Order of two Bloch levels at M in a tetragonal lattice with space group P4/nnc

A particle in the infinite continuum has H = −∇² + V, with

V = −1.5 C₁ + 1.5 C₂
C₁ = cos 2x sin y sin z + sin x cos 2y sin z
C₂ = cos 3x cos y cos z − cos x cos 3y cos z

The coordinates are the phases bᵢ·r of the cell's reciprocal basis, so ∇² = ∂x² + ∂y² + 1.5∂z², with energies in units of ħ²b₁²/2m. Reciprocal vectors G = (h, j, l) have integer entries, and |G|² = h² + j² + 1.5l².

At Bloch vector k = (1/2, 1/2, 0), sector A is odd under (x, y, z) → (y + π, x + π, z + π) and (y + π, −x, −z). Sector B is even under (−y + π, −x + π, −z + π), and odd under (−y, −x, z + π) and (y + π, x + π, z + π). Bound their lowest levels, E_A and E_B, and Δ = E_B − E_A.

Bounds are rounded outwards (lower ones down, upper ones up), and each term in a sum's upper bound is rounded up. Percentages, and bounds on Δ for this V, come from the printed numbers.

Term by term V ≥ −(1.5×2 + 1.5×2) = −6, and subdividing the cell proves V ≥ v = −3.01.

Sector A has symmetrized waves of kinetic energy 0.5, 2.5, 4, …, of which eight are needed.

function | kinetic energy t | mean square
f₁ = cos(x/2 + y/2) − sin(x/2 − y/2) | 0.5 | 1
f₂ = [sin(3x/2 + y/2) + cos(3x/2 − y/2) + sin(x/2 + 3y/2) − cos(x/2 − 3y/2)] sin z | 4 | 1
f₃ = [cos(5x/2 + y/2) + sin(5x/2 − y/2) − cos(x/2 + 5y/2) − sin(x/2 − 5y/2)] cos z | 8 | 1
f₄ = [cos(5x/2 + y/2) − sin(5x/2 − y/2) − cos(x/2 + 5y/2) + sin(x/2 − 5y/2)] sin z | 8 | 1
f₅ = [sin(5x/2 + 3y/2) − cos(5x/2 − 3y/2) + sin(3x/2 + 5y/2) + cos(3x/2 − 5y/2)] sin z | 10 | 1
f₆ = [sin(5x/2 + 3y/2) + cos(5x/2 − 3y/2) + sin(3x/2 + 5y/2) − cos(3x/2 − 5y/2)] cos z | 10 | 1
f₇ = [sin(7x/2 + y/2) − cos(7x/2 − y/2) + sin(x/2 + 7y/2) + cos(x/2 − 7y/2)] cos z | 14 | 1
f₈ = [cos(7x/2 + 3y/2) − sin(7x/2 − 3y/2) − cos(3x/2 + 7y/2) + sin(3x/2 − 7y/2)] cos z | 16 | 1

C₁f₁ = (1/4) f₂ + (1/4) f₄ + (1/4) f₅
C₂f₁ = (1/4) f₃ + (1/4) f₆ − (1/4) f₇ + (1/4) f₈
Vf₁ = −0.375 f₂ + 0.375 f₃ − 0.375 f₄ − 0.375 f₅ + 0.375 f₆ − 0.375 f₇ + 0.375 f₈

So f₁ has energy θ = 0.5, and squared couplings (after normalization) w₂ = 0.375² = 0.140625, w₃ = 0.375² = 0.140625, w₄ = 0.375² = 0.140625, w₅ = 0.375² = 0.140625, w₆ = 0.375² = 0.140625, w₇ = 0.375² = 0.140625 and w₈ = 0.375² = 0.140625. W = V − v is nonnegative with mean 3.01 in f₁, so Cauchy–Schwarz gives W ≥ |Wf₁⟩⟨Wf₁|/⟨f₁, Wf₁⟩ (Aronszajn). This rank-one term lifts the lowest level of −∇² + v from −2.51 to at least E, for any E between that and the next level, −0.51, at which Σ w/(t + v − E) ≤ 3.01²/(E + 2.51) − 3.01. At E = −0.52 the left side is 0.140625/1.51 + 0.28125/5.51 + 0.28125/7.51 + 0.140625/11.51 + 0.140625/13.51 ≤ 0.094 + 0.052 + 0.038 + 0.013 + 0.011 = 0.208 and the right is at least 1.542, so E_A ≥ −0.52. V averages 0 in f₂, so f₁ + u f₂ has energy (0.5 − 0.75 u + 4 u²)/(1 + u²), and u = 0.11 gives E_A ≤ 0.47.

Sector B starts at t = 0.5, 2, 2.5, …, of which nine are needed.

function | t | mean square
g₁ = sin(x/2 + y/2) | 0.5 | 1/2
g₂ = cos(3x/2 + y/2) sin z + cos(x/2 + 3y/2) sin z | 4 | 1/2
g₃ = cos(3x/2 − 3y/2) sin z | 6 | 1/4
g₄ = sin(5x/2 + y/2) cos z − sin(x/2 + 5y/2) cos z | 8 | 1/2
g₅ = cos(5x/2 − y/2) sin z + cos(x/2 − 5y/2) sin z | 8 | 1/2
g₆ = cos(5x/2 + 3y/2) sin z + cos(3x/2 + 5y/2) sin z | 10 | 1/2
g₇ = sin(5x/2 − 3y/2) cos z + sin(3x/2 − 5y/2) cos z | 10 | 1/2
g₈ = sin(7x/2 − y/2) cos z + sin(x/2 − 7y/2) cos z | 14 | 1/2
g₉ = sin(7x/2 + 3y/2) cos z − sin(3x/2 + 7y/2) cos z | 16 | 1/2

C₁g₁ = (1/4) g₂ − (1/2) g₃ + (1/4) g₅ − (1/4) g₆
C₂g₁ = −(1/4) g₄ − (1/4) g₇ + (1/4) g₈ + (1/4) g₉
Vg₁ = −0.375 g₂ + 0.75 g₃ − 0.375 g₄ − 0.375 g₅ + 0.375 g₆ − 0.375 g₇ + 0.375 g₈ + 0.375 g₉

Here θ = 0.5, and w₂ = 0.375² = 0.140625, w₃ = 0.75²/2 = 0.28125, w₄ = 0.375² = 0.140625, w₅ = 0.375² = 0.140625, w₆ = 0.375² = 0.140625, w₇ = 0.375² = 0.140625, w₈ = 0.375² = 0.140625 and w₉ = 0.375² = 0.140625. Now W has mean 3.01, and E = −1.02 lies between −2.51 and −1.01. The sum is 0.140625/2.01 + 0.28125/4.01 + 0.28125/6.01 + 0.28125/8.01 + 0.140625/12.01 + 0.140625/14.01 ≤ 0.070 + 0.071 + 0.047 + 0.036 + 0.012 + 0.011 = 0.247, against 3.01²/1.49 − 3.01 ≥ 3.07, so E_B ≥ −1.02. V averages 0 in g₃, so g₁ + u g₃ has energy (0.5 + 0.75 u + 3 u²)/(1 + 0.5 u²), and u = −0.14 gives E_B ≤ 0.45.

So far −1.49 ≤ Δ ≤ 0.97, which leaves the order open. Now let P project on a sector's n functions of least kinetic energy, listed above or not. Ritz's upper bound ignores the rest. Schur's lower bound keeps the couplings to them, but lowers V to −3.01 among them. Aronszajn's lowers W = V + 3.01 ≥ 0 to WP(PWP)⁻¹PW, and also bounds the second level, which Temple's inequality needs.

sector | n | Ritz (upper) | Schur | Aronszajn | Temple | (upper − best lower)/splitting | time
A | 1 | 0.50 | −0.52 | −0.52 | no bound | 1956% | 5 ms
A | 4 | 0.47 | 0.33 | 0.33 | −0.37 | 268% | 6 ms
A | 10 | 0.424 | 0.354 | 0.357 | 0.129 | 128% | 6 ms
A | 23 | 0.383 | 0.370 | 0.371 | 0.305 | 23% | 12 ms
A | 54 | 0.37330 | 0.37305 | 0.37305 | 0.37004 | 0.48% | 23 ms
A | 126 | 0.3730851 | 0.3730784 | 0.3730785 | 0.3729389 | 0.013% | 57 ms
A | 258 | 0.37307891 | 0.37307888 | 0.37307888 | 0.37307827 | 5.8×10⁻⁵% | 0.2 s
B | 1 | 0.50 | −1.02 | −1.02 | no bound | 2914% | 4 ms
B | 3 | 0.50 | 0.09 | 0.15 | −2.41 | 671% | 4 ms
B | 7 | 0.41 | 0.28 | 0.28 | −0.36 | 249% | 5 ms
B | 16 | 0.342 | 0.315 | 0.316 | 0.097 | 50% | 6 ms
B | 37 | 0.32130 | 0.32087 | 0.32088 | 0.31355 | 0.81% | 10 ms
B | 85 | 0.320968 | 0.320920 | 0.320920 | 0.319587 | 0.092% | 26 ms
B | 190 | 0.32092384 | 0.32092376 | 0.32092376 | 0.32092057 | 0.00015% | 94 ms

Hence −0.05215515 ≤ Δ ≤ −0.05215504, and B is lower. Among all the levels at this k (uncertified), E_A is shared by bands 3 and 4 and E_B is shared by bands 1 and 2.

First-order perturbation theory gives Δ = 0, missing the splitting. Second order gives 0.5 − 0.140625/3.5 − 0.28125/7.5 − 0.28125/9.5 − 0.140625/13.5 − 0.140625/15.5 ≈ 0.373227 for A, which is provably too high, by about 0.28% of |Δ|. For B it gives 0.5 − 0.140625/3.5 − 0.28125/5.5 − 0.28125/7.5 − 0.28125/9.5 − 0.140625/13.5 − 0.140625/15.5 ≈ 0.322091, which is provably too high, by about 2.2% of |Δ|.

With λV in place of V, the two unrounded second-order sums predict Δ ≈ −0.05114 λ².

λ | predicted | certified Δ
−1 | −0.0511 | [−0.0522, −0.0521]
0.25 | −0.00320 | [−0.00320, −0.00319]
0.5 | −0.0128 | [−0.0129, −0.0128]
1 | −0.0511 | [−0.0522, −0.0521]
2 | −0.205 | [−0.231, −0.230]
4 | −0.818 | [−1.22, −1.21]